Three charges, antisymmetric: a lower bound from the local energy, built term by term

Particles 1, 2 and 3 move with masses 1, 1 and 0.2 and charges −1, −1 and 4, and their centre of mass is at rest. The distances of 1 and 2 from 3 are a and b, and from each other u. Throughout, ∇² stands for Σ∇ᵢ²/mᵢ and ∇f·∇g for Σ∇ᵢf·∇ᵢg/mᵢ, summed over the moving particles. E is the lowest level with orbital angular momentum 0 whose spatial wave function is antisymmetric in 1 and 2. In units with ħ = 1, in which the Coulomb energy of unit charges at unit distance is 1,
  H = −∇²/2 + V, with V = −4/a − 4/b + 1/u.
A large variational calculation gives E ≈ −1.60376 (computed), and the continuum for this symmetry starts at −4/3. The task is to prove a lower bound without a basis set.

Use Hylleraas's coordinates s = a + b, t = a − b and u. Let p = ab, and let c = (a² + b² − u²)/(2ab) be the cosine of the angle at 3. So V = 1/u − 4s/p, and the configurations are |t| ≤ u ≤ s. The lowest state is unique and has no nodes beyond those that its symmetry forces, so it is χ times a function of s, t and u that is even in t, where χ = st. As ∇²χ = 0, ∇²(χf) = χΔf, where Δf = ∇²f + 2∇χ·∇f/χ. Then
  |∇s|² = 12 + 10c, |∇t|² = 12 − 10c, |∇u|² = 2, ∇s·∇t = 0, ∇s·∇u = s(1 − c)/u, ∇t·∇u = t(1 + c)/u, Δs = 24/s + 12s/p + 20c/s, Δt = 24/t − 12t/p − 20c/t, Δu = 8/u.

The local energy of φ = χ exp(−S) is
  W = Hφ/φ = V + ΔS/2 − |∇S|²/2.
For any state ψ of this form, integration by parts gives ⟨ψ|H − W|ψ⟩ = ∫|∇ψ − ψ∇φ/φ|²/2 ≥ 0, so E ≥ inf W (Barta's inequality). Here S must be finite inside the region. It may have cusps, but no kink across a surface, which would add a delta function to W. W is concave in the coefficients of S, so optimizing them is a convex problem with one constraint for each configuration, and only a few constraints are active. Adding a multiple of f to S changes W at the rate Δf/2 − ∇S·∇f. It can raise the best bound by at most its coefficient times the sum of these rates, weighted by the active constraints' Lagrange multipliers. Limits are for ε → 0⁺. Where W diverges, the constraint is that its leading coefficient is not negative, and the rates are those of that coefficient. The rates use the printed coefficients. Multipliers and optimized values are only computed. The multipliers add up to 1, apart from those where W diverges, and negligible ones are left out. “Proved” means that W ≥ the bound, with its denominators cleared, was verified rigorously for all configurations by Bernstein subdivision. Proved bounds are rounded down, and the gaps and their percentages come from the bounds and E as printed.

Start with S = αs + βu, for which
  W = 12α/s + (4β + 1)/u − 6α² − β² − αβs(1 − c)/u + 2(3α − 2)s/p + 10αc/s − 5α²c.
With β = 0 and α = 0.67, E ≥ −5 is proved, which leaves a gap of 3.4 to the computed E.
At the optimum, the active constraints are:
  (1) s = 2/ε, t = 1/ε, u = 1/ε (both far away, in line on the same side of 3): W → −11α² − β², multiplier 1
  (2) s = 5 + ε, t = 5, u = 5 (particle 2 at 3, in line on the same side of 3): εW → 12α − 8, multiplier 1.2

Each new term comes from a scan of simple ones, with constants sized from the variational wave function. Every candidate in turn is added, with all the coefficients roughly optimized, and one is picked by how much of the gap it closes, with a penalty for a long Δf. The other candidates shown are sampled afterwards, favouring those that gain, but leaving out any that beat it or nearly tie. Pairs of the candidates shown are tried too, though some may be skipped. A pair is kept only if it looks clearly better than those tried that include the term picked and have no tiny coefficient. The search also tries dropping a term that it added earlier, or changing any constant in it. These tries are reported only when they are adopted.

Round 1. About 100 candidates are tried for a term γf, including these:
  f = ln(5 + a) + ln(5 + b), Δf = 12/(a(5 + a)) + 2(6 + 5c)/(s(5 + a)) + 2(6 − 5c)/(t(5 + a)) − 6/(5 + a)² + 12/(b(5 + b)) + 2(6 + 5c)/(s(5 + b)) + 2(5c − 6)/(t(5 + b)) − 6/(5 + b)².
  f = t²/(3 + s), Δf = 12(6 − 5c)/(3 + s) − 24t²/(p(3 + s)) − 4t²(6 + 5c)/(s(3 + s)²) − 12st²/(p(3 + s)²) + 4t²(6 + 5c)/(3 + s)³.
  f = t²/(s + u), Δf = 12(6 − 5c)/(s + u) − 24t²/(p(s + u)) − 4t²(6 + 5c)/(s(s + u)²) − 4t²(3 + c)/(u(s + u)²) − 12st²/(p(s + u)²) + 4st²(1 − c)/(u(s + u)³) + 4t²(7 + 5c)/(s + u)³.
  f = ln(50 + s + u), Δf = 4(6 + 5c)/(s(50 + s + u)) + 8/(u(50 + s + u)) + 12s/(p(50 + s + u)) − 2(7 + 5c)/(50 + s + u)² + 2s(c − 1)/(u(50 + s + u)²).
  f = t²u/s², Δf = 8t²(1 + c)/(s²u) + 12u(6 − 5c)/s² + 4t²u(6 + 5c)/s⁴ − 48t²u/(s²p).
With all the coefficients optimized again:
  f | rates at (1), (2) | weighted sum | best γ | bound
  ln(5 + a) + ln(5 + b) | 0, 2.4 | 2.9 | 4.0 | −1.9
  t²/(3 + s) | 3.7, −20 | −20 | no gain (meaning under about 1% of what is left to gain)
  t²/(s + u) | 1.6, −15 | −16 | −0.064 | −4.2
  ln(50 + s + u) | 0, 0.2 | 0.24 | no gain
  t²u/s² | 3.7, −48 | −54 | −0.023 | −4.3
Keep ln(5 + a) + ln(5 + b), so that S = αs + βu + γ(ln(5 + a) + ln(5 + b)).
With γ = 4, β = 0.2 and α = −0.01, E ≥ −1.93 is proved, which leaves a gap of 0.33.
At the optimum, the active constraints are:
  (1) s = 12.2, t = 10, u = 10 (in line on the same side of 3): multiplier 0.71
  (2) s = 1/ε + 2.05, t = 1/ε, u = 1/ε + 2.05 (particle 1 far away, in line on opposite sides of 3): multiplier 0.29
Constraint (2) lies on s = 1/ε + ℓ, t = 1/ε, u = 1/ε + ℓ for some ℓ, where
  W → 4(3α − 2)/ℓ + 12γ/(ℓ(5 + 0.5ℓ)) − (11γ² + 12γ)/(4(5 + 0.5ℓ)²) − (α + β + 0.5γ/(5 + 0.5ℓ))².

Round 2. About 100 candidates are tried for a term δf, including these:
  f = s²/(30 + s), Δf = 12(6 + 5c)/(30 + s) + 24s²/(p(30 + s)) − 12s(6 + 5c)/(30 + s)² − 12s³/(p(30 + s)²) + 4s²(6 + 5c)/(30 + s)³.
  f = t²/(10 + u), Δf = 12(6 − 5c)/(10 + u) − 24t²/(p(10 + u)) − 4t²(3 + c)/(u(10 + u)²) + 4t²/(10 + u)³.
  f = t²/(30 + u)², Δf = 12(6 − 5c)/(30 + u)² − 24t²/(p(30 + u)²) − 8t²(3 + c)/(u(30 + u)³) + 12t²/(30 + u)⁴.
  f = ln(10 + s − u), Δf = 4(6 + 5c)/(s(10 + s − u)) − 8/(u(10 + s − u)) + 12s/(p(10 + s − u)) − 2(7 + 5c)/(10 + s − u)² + 2s(1 − c)/(u(10 + s − u)²).
  f = ln(30 + u), Δf = 8/(u(30 + u)) − 2/(30 + u)².
  f = ln(10 + u), Δf = 8/(u(10 + u)) − 2/(10 + u)².
With all the coefficients optimized again:
  f | rates at (1), (2) | weighted sum | best δ | bound
  s²/(30 + s) | −0.69, 4.8 | 0.90 | 0.016 | −1.91
  t²/(10 + u) | −4.8, 3.9 | −2.3 | −0.10 | −1.83
  t²/(30 + u)² | −0.060, 0 | −0.043 | −3.9 | −1.86
  ln(10 + s − u) | −0.272, 0.585 | −0.023 | −1.7 | −1.89
  ln(30 + u) | 0.0096, 0 | 0.0068 | 1.7 | −1.91
  ln(10 + u) | 0.018, 0 | 0.013 | 0.68 | −1.91
Keep t²/(10 + u), so that S = αs + βu + γ(ln(5 + a) + ln(5 + b)) + δt²/(10 + u).
With δ = −0.1, γ = 2.3, β = 0.2 and α = 0.22, E ≥ −1.84 is proved, which leaves a gap of 0.24.
At the optimum, the active constraints are:
  (1) s = 14.83, t = 11.7, u = 11.7 (in line on the same side of 3): multiplier 0.58
  (2) s = 3.6, t = 0.5, u = 3.6 (in line on opposite sides of 3): multiplier 0.42

Round 3. About 90 candidates are tried for a term ηf, including these:
  f = ln(5 + s + u), Δf = 4(6 + 5c)/(s(5 + s + u)) + 8/(u(5 + s + u)) + 12s/(p(5 + s + u)) − 2(7 + 5c)/(5 + s + u)² + 2s(c − 1)/(u(5 + s + u)²).
  f = t²/(3 + s)², Δf = 12(6 − 5c)/(3 + s)² − 24t²/(p(3 + s)²) − 8t²(6 + 5c)/(s(3 + s)³) − 24st²/(p(3 + s)³) + 12t²(6 + 5c)/(3 + s)⁴.
  f = s², Δf = 72 + 24s²/p + 60c. It makes ε²W → −44η² at s = 1/ε + 5, t = 0, u = 5, so η = 0.
  f = st²/(s² + t²), Δf = 4(3s² − t²)(s⁶ − 23s⁴t² + 10s⁴u² − 23s²t⁴ + t⁶ + 10t⁴u²)/(s(s² + t²)³(s² − t²)).
  f = u²/(3 + u), Δf = 20/(3 + u) − 16u/(3 + u)² + 4u²/(3 + u)³.
With all the coefficients optimized again:
  f | rates at (1), (2) | weighted sum | best η | bound
  ln(5 + s + u) | −0.14, 0.42 | 0.095 | 2.0 | −1.729
  t²/(3 + s)² | 0.066, 1.5 | 0.67 | 0.12 | −1.791
  st²/(s² + t²) | −1.8, 17 | 6.1 | 0.0099 | −1.812
  u²/(3 + u) | 0.32, −0.26 | 0.076 | 0.47 | −1.807
Keep ln(5 + s + u), so that S = αs + βu + γ(ln(5 + a) + ln(5 + b)) + δt²/(10 + u) + η ln(5 + s + u).
With η = 2, δ = −0.16, γ = 0.7, β = 0.06 and α = 0.3, E ≥ −1.734 is proved, which leaves a gap of 0.13.
At the optimum, the active constraints are:
  (1) s = 11.19, t = 8.96, u = 9.11 (28° apart as seen from 3): multiplier 0.71
  (2) s = 1/ε + 6, t = 1/ε, u = 1/ε + 6 (particle 1 far away, in line on opposite sides of 3): multiplier 0.22
  (3) s = 6.8, t = 6, u = 6.8 (in line on opposite sides of 3): multiplier 0.07

Round 4. About 90 candidates are tried for a term ζf, including these:
  f = ln(2 + a) + ln(2 + b), Δf = 12/(a(2 + a)) + 2(6 + 5c)/(s(2 + a)) + 2(6 − 5c)/(t(2 + a)) − 6/(2 + a)² + 12/(b(2 + b)) + 2(6 + 5c)/(s(2 + b)) + 2(5c − 6)/(t(2 + b)) − 6/(2 + b)².
  f = t²/(200 + t²), Δf = 12(6 − 5c)/(200 + t²) − 24t²/(p(200 + t²)) + 28t²(5c − 6)/(200 + t²)² + 24t⁴/(p(200 + t²)²) + 16t⁴(6 − 5c)/(200 + t²)³.
  f = ln(200 + u²), Δf = 20/(200 + u²) − 8u²/(200 + u²)².
  f = u³/(10 + s)³, Δf = 36u/(10 + s)³ + 18su(c − 1)/(10 + s)⁴ − 12u³(6 + 5c)/(s(10 + s)⁴) − 36su³/(p(10 + s)⁴) + 24u³(6 + 5c)/(10 + s)⁵.
  f = t⁴/s³, Δf = 40t²(6 − 5c)/s³ + 12t⁴(6 + 5c)/s⁵ − 84t⁴/(s³p).
  f = t²u/(10 + s)³, Δf = 4t²(3 + c)/(u(10 + s)³) + 12u(6 − 5c)/(10 + s)³ − 24t²u/(p(10 + s)³) + 6st²(c − 1)/(u(10 + s)⁴) − 12t²u(6 + 5c)/(s(10 + s)⁴) − 36st²u/(p(10 + s)⁴) + 24t²u(6 + 5c)/(10 + s)⁵.
With all the coefficients optimized again:
  f | rates at (1), (2), (3) | weighted sum | best ζ | bound
  ln(2 + a) + ln(2 + b) | −0.19, −0.63, 4.5 | 0.042 | no gain
  t²/(200 + t²) | −0.19, 0, −0.28 | −0.15 | −0.48 | −1.702
  ln(200 + u²) | 0.026, 0, −0.039 | 0.016 | 4.7 | −1.689
  u³/(10 + s)³ | 0.056, 0, −0.20 | 0.026 | 0.62 | −1.720
  t⁴/s³ | −0.70, 21, −30 | 2.0 | 0.0034 | −1.724
  t²u/(10 + s)³ | −0.022, 0, −0.23 | −0.032 | −0.98 | −1.711
Keep ln(200 + u²), so that S = αs + βu + γ(ln(5 + a) + ln(5 + b)) + δt²/(10 + u) + η ln(5 + s + u) + ζ ln(200 + u²).
With ζ = 5, η = 1.7, δ = −0.17, γ = 0.8, β = −0.24 and α = 0.3, E ≥ −1.692 is proved, which leaves a gap of 0.088.
At the optimum, the active constraints are:
  (1) s = 11.7, t = 8.6, u = 9.66 (67° apart as seen from 3): multiplier 0.56
  (2) s = 6.7, t = 5.3, u = 6.7 (in line on opposite sides of 3): multiplier 0.23
  (3) s = 10.6, t = 3.5, u = 4 (22° apart as seen from 3): multiplier 0.21

Round 5. About 80 candidates are tried for a term κf, including these:
  f = t⁴/(3 + s)³, Δf = 40t²(6 − 5c)/(3 + s)³ − 48t⁴/(p(3 + s)³) − 12t⁴(6 + 5c)/(s(3 + s)⁴) − 36st⁴/(p(3 + s)⁴) + 24t⁴(6 + 5c)/(3 + s)⁵.
  f = t²/(s + u).
  f = t⁴/s³.
  f = t²/(200 + t²).
With all the coefficients optimized again:
  f | rates at (1), (2), (3) | weighted sum | best κ | bound
  t⁴/(3 + s)³ | 1.6, 1.7, 0.20 | 1.3 | 0.015 | −1.672
  t²/(s + u) | −0.13, 0.26, 0.55 | 0.10 | no gain
  t⁴/s³ | 4.2, 2.3, 0.53 | 3.0 | 0.0046 | −1.677
  t²/(200 + t²) | −0.051, 0.031, 0.014 | −0.018 | −0.61 | −1.680
Keep t⁴/(3 + s)³, so that S = αs + βu + γ(ln(5 + a) + ln(5 + b)) + δt²/(10 + u) + η ln(5 + s + u) + ζ ln(200 + u²) + κt⁴/(3 + s)³.
With κ = 0.015, ζ = 5, η = 1.4, δ = −0.175, γ = 0.9, β = −0.21 and α = 0.306, E ≥ −1.675 is proved, which leaves a gap of 0.071.

In all, S = 0.306s − 0.21u + 0.9(ln(5 + a) + ln(5 + b)) − 0.175t²/(10 + u) + 1.4 ln(5 + s + u) + 5 ln(200 + u²) + 0.015t⁴/(3 + s)³
gives E ≥ −1.675. The gap is 2.1% of the first one, and 26% of the binding energy. Optimized, all the terms give −1.672, and leaving out one that was added earlier would give:
  without ln(5 + a) + ln(5 + b): −1.788
  without t²/(10 + u): −1.88
  without ln(5 + s + u): −1.769
  without ln(200 + u²): −1.699